Order of two Bloch levels at Γ in a tetragonal lattice with space group P4̄2₁m

A particle in the infinite continuum has H = −∇² + V, with

V = 0.3 C₁ + 0.3 C₂ − 0.1 C₃
C₁ = cos x sin z − cos y sin z
C₂ = sin x sin y sin z
C₃ = cos 2x cos z + cos 2y cos z

The coordinates are the phases bᵢ·r of the cell's reciprocal basis, so ∇² = ∂x² + ∂y² + 1.5∂z², with energies in units of ħ²b₁²/2m. Reciprocal vectors G = (h, j, l) have integer entries, and |G|² = h² + j² + 1.5l².

At Bloch vector k = (0, 0, 0), sector A is even under (x, y, z) → (−y, x, −z), and odd under (−y + π, −x + π, z). Sector B is even under (−y + π, −x + π, z), and odd under (−x + π, y + π, −z). Bound their lowest levels, E_A and E_B, and Δ = E_B − E_A.

Bounds and percentage ranges are rounded outwards (lower limits down, upper ones up). Percentages and bounds on Δ come from the printed numbers.

Term by term V ≥ −(0.3×2 + 0.3×1 + 0.1×2) = −1.1, and subdividing the cell proves V ≥ v = −0.633.

Sector A has symmetrized waves of kinetic energy 1, 2.5, 5, …, of which 14 are needed.

function | kinetic energy t | mean square
f₁ = cos x + cos y | 1 | 1
f₂ = cos x cos z + cos y cos z | 2.5 | 1/2
f₃ = cos 2x cos y + cos x cos 2y | 5 | 1/2
f₄ = cos 2x sin z − cos 2y sin z | 5.5 | 1/2
f₅ = cos 2x cos y cos z + cos x cos 2y cos z | 6.5 | 1/4
f₆ = sin 2x sin y sin z + sin x sin 2y sin z | 6.5 | 1/4
f₇ = cos x cos 2z + cos y cos 2z | 7 | 1/2
f₈ = cos 3x + cos 3y | 9 | 1
f₉ = sin 3x sin y − sin x sin 3y | 10 | 1/2
f₁₀ = cos 3x cos z + cos 3y cos z | 10.5 | 1/2
f₁₁ = cos 2x cos y cos 2z + cos x cos 2y cos 2z | 11 | 1/4
f₁₂ = cos 3x cos 2z + cos 3y cos 2z | 15 | 1/2
f₁₃ = sin 3x sin y cos 2z − sin x sin 3y cos 2z | 16 | 1/4
f₁₄ = cos 4x sin 2z − cos 4y sin 2z | 22 | 1/2

C₁f₁ = (1/2) f₄
C₂f₁ = (1/2) f₆
C₃f₁ = (1/2) f₂ + f₅ + (1/2) f₁₀
Vf₁ = −0.05 f₂ + 0.15 f₄ − 0.1 f₅ + 0.15 f₆ − 0.05 f₁₀
C₁f₄ = (1/4) f₁ − (1/2) f₃ − (1/4) f₇ + (1/4) f₈ + (1/2) f₁₁ − (1/4) f₁₂
C₂f₄ = (1/4) f₉ − (1/4) f₁₃
C₃f₄ = (1/4) f₁₄
Vf₄ = 0.075 f₁ − 0.15 f₃ − 0.075 f₇ + 0.075 f₈ + 0.075 f₉ + 0.15 f₁₁ − 0.075 f₁₂ − 0.075 f₁₃ − 0.025 f₁₄

So f₁ has energy θ = 1, and squared couplings (after normalization) w₂ = 0.05²/2 = 0.00125, w₄ = 0.15²/2 = 0.01125, w₅ = 0.1²/4 = 0.0025, w₆ = 0.15²/4 = 0.005625 and w₁₀ = 0.05²/2 = 0.00125. Orthogonal to f₁ and f₄, H ≥ t + v ≥ 2.5 − 0.633 = 1.867. So E = 0.9942 is a lower bound if the Schur complement of H − E on f₁ and f₄ is nonnegative. Each other function lowers that by at most the product of its couplings over t + v − E, which leaves [[a, b], [b, c]], with
a = 0.0058 − 0.00125/0.8728 − 0.008125/4.8728 − 0.00125/8.8728 ≥ 0.00255
c = 2.2529 − 0.01125/3.3728 − 0.0028125/5.3728 − 0.005625/7.3728 − 0.0028125/8.3728 − 0.005625/9.3728 − 0.0028125/13.3728 − (9/6400)/14.3728 − 0.0003125/20.3728 ≥ 2.24701
b = 0.075
As a > 0 and ac ≥ b², E_A ≥ 0.9942. From above, f₁ + u f₄ has energy (1 + 0.15 u + 2.75 u²)/(1 + 0.5 u²), and u = −0.033 gives E_A ≤ 0.9976.

Sector B starts at t = 1, 1.5, 2, …, of which twelve are needed.

function | t | mean square
g₁ = cos x − cos y | 1 | 1
g₂ = sin z | 1.5 | 1/2
g₃ = sin x sin y | 2 | 1/4
g₄ = cos x cos z − cos y cos z | 2.5 | 1/2
g₅ = cos x cos y sin z | 3.5 | 1/8
g₆ = cos 2x sin z + cos 2y sin z | 5.5 | 1/2
g₇ = cos 2x cos y cos z − cos x cos 2y cos z | 6.5 | 1/4
g₈ = sin 2x sin y sin z − sin x sin 2y sin z | 6.5 | 1/4
g₉ = cos x cos 2z − cos y cos 2z | 7 | 1/2
g₁₀ = sin x sin y cos 2z | 8 | 1/8
g₁₁ = cos 2x sin 2z + cos 2y sin 2z | 10 | 1/2
g₁₂ = cos 3x cos z − cos 3y cos z | 10.5 | 1/2

C₁g₁ = g₂ − 2 g₅ + (1/2) g₆
C₂g₁ = (1/2) g₈
C₃g₁ = (1/2) g₄ − g₇ + (1/2) g₁₂
Vg₁ = 0.3 g₂ − 0.05 g₄ − 0.6 g₅ + 0.15 g₆ + 0.1 g₇ + 0.15 g₈ − 0.05 g₁₂
C₁g₂ = (1/2) g₁ − (1/2) g₉
C₂g₂ = (1/2) g₃ − (1/2) g₁₀
C₃g₂ = (1/2) g₁₁
Vg₂ = 0.15 g₁ + 0.15 g₃ − 0.15 g₉ − 0.15 g₁₀ − 0.05 g₁₁

Here θ = 1, and w₂ = 0.3²/2 = 0.045, w₄ = 0.05²/2 = 0.00125, w₅ = 0.6²/8 = 0.045, w₆ = 0.15²/2 = 0.01125, w₇ = 0.1²/4 = 0.0025, w₈ = 0.15²/4 = 0.005625 and w₁₂ = 0.05²/2 = 0.00125. Keeping g₁ and g₂, with E = 0.893 below 2 − 0.633:
a = 0.107 − 0.00125/0.974 − 0.045/1.974 − 0.01125/3.974 − 0.008125/4.974 − 0.00125/8.974 ≥ 0.0783
c = 0.3035 − 0.005625/0.474 − 0.01125/5.474 − 0.0028125/6.474 − 0.00125/8.474 ≥ 0.2889
b = 0.15
As a > 0 and ac ≥ b², E_B ≥ 0.893. From above, g₁ + u g₂ has energy (1 + 0.3 u + 0.75 u²)/(1 + 0.5 u²), and u = −0.52 gives E_B ≤ 0.923.

So far −0.1046 ≤ Δ ≤ −0.0712, which already puts B lower. Now let P project on a sector's n functions of least kinetic energy, listed above or not. Ritz's upper bound ignores the rest. Schur's lower bound keeps the couplings to them, but lowers V to −0.633 among them. Aronszajn's lowers W = V + 0.633 ≥ 0 to WP(PWP)⁻¹PW, and also bounds the second level, which Temple's inequality needs.

sector | n | Ritz (upper) | Schur | Aronszajn | Temple | (upper − best lower)/splitting | time
A | 1 | 1.0000 | 0.9938 | 0.9939 | 0.9748 | 6.5% | 4 ms
A | 3 | 0.9992 | 0.9944 | 0.9945 | 0.9854 | 5.0% | 4 ms
A | 7 | 0.99520 | 0.99504 | 0.99504 | 0.99433 | 0.17% | 4 ms
A | 16 | 0.99505868 | 0.99505820 | 0.99505820 | 0.99505389 | 0.00051% | 5 ms
B | 1 | 1.00 | 0.70 | 0.75 | 0.27 | 264% | 5 ms
B | 3 | 0.921 | 0.894 | 0.896 | 0.820 | 26% | 5 ms
B | 7 | 0.9049 | 0.8999 | 0.9000 | 0.8687 | 5.2% | 5 ms
B | 16 | 0.90069 | 0.90051 | 0.90051 | 0.89820 | 0.19% | 6 ms
B | 37 | 0.90052088 | 0.90052067 | 0.90052067 | 0.90051518 | 0.00022% | 9 ms

Hence −0.09453801 ≤ Δ ≤ −0.09453732, and B is lower. Among all the levels at this k (uncertified), E_A is band 5 and E_B is band 2.

First-order perturbation theory gives Δ = 0, missing the splitting. Second order gives 1 − 0.00125/1.5 − 0.01125/4.5 − 0.008125/5.5 − 0.00125/9.5 ≈ 0.995057815 for A, which is provably too low, by 0.00040% to 0.00092% of |Δ|. For B it gives 1 − 0.045/0.5 − 0.00125/1.5 − 0.045/2.5 − 0.01125/4.5 − 0.008125/5.5 − 0.00125/9.5 ≈ 0.887057815, which is provably too low, by about 14% of |Δ|.

Against E_B ≈ 0.900521, at n = 7 the Ritz value, 0.904886, is 0.004365 too high and the Schur bound, 0.899982, is 0.000539 too low. The omitted part of the state has mean kinetic energy 6.1 and mean potential −0.07 (uncertified), where the bound assumes −0.633. Giving every omitted function the least of their kinetic energies, 5.5, makes the Schur bound 0.899035, which multiplies its error by 2.8. Using the floor −1.1 instead makes the Schur bound 0.899422, which multiplies its error by 2.0.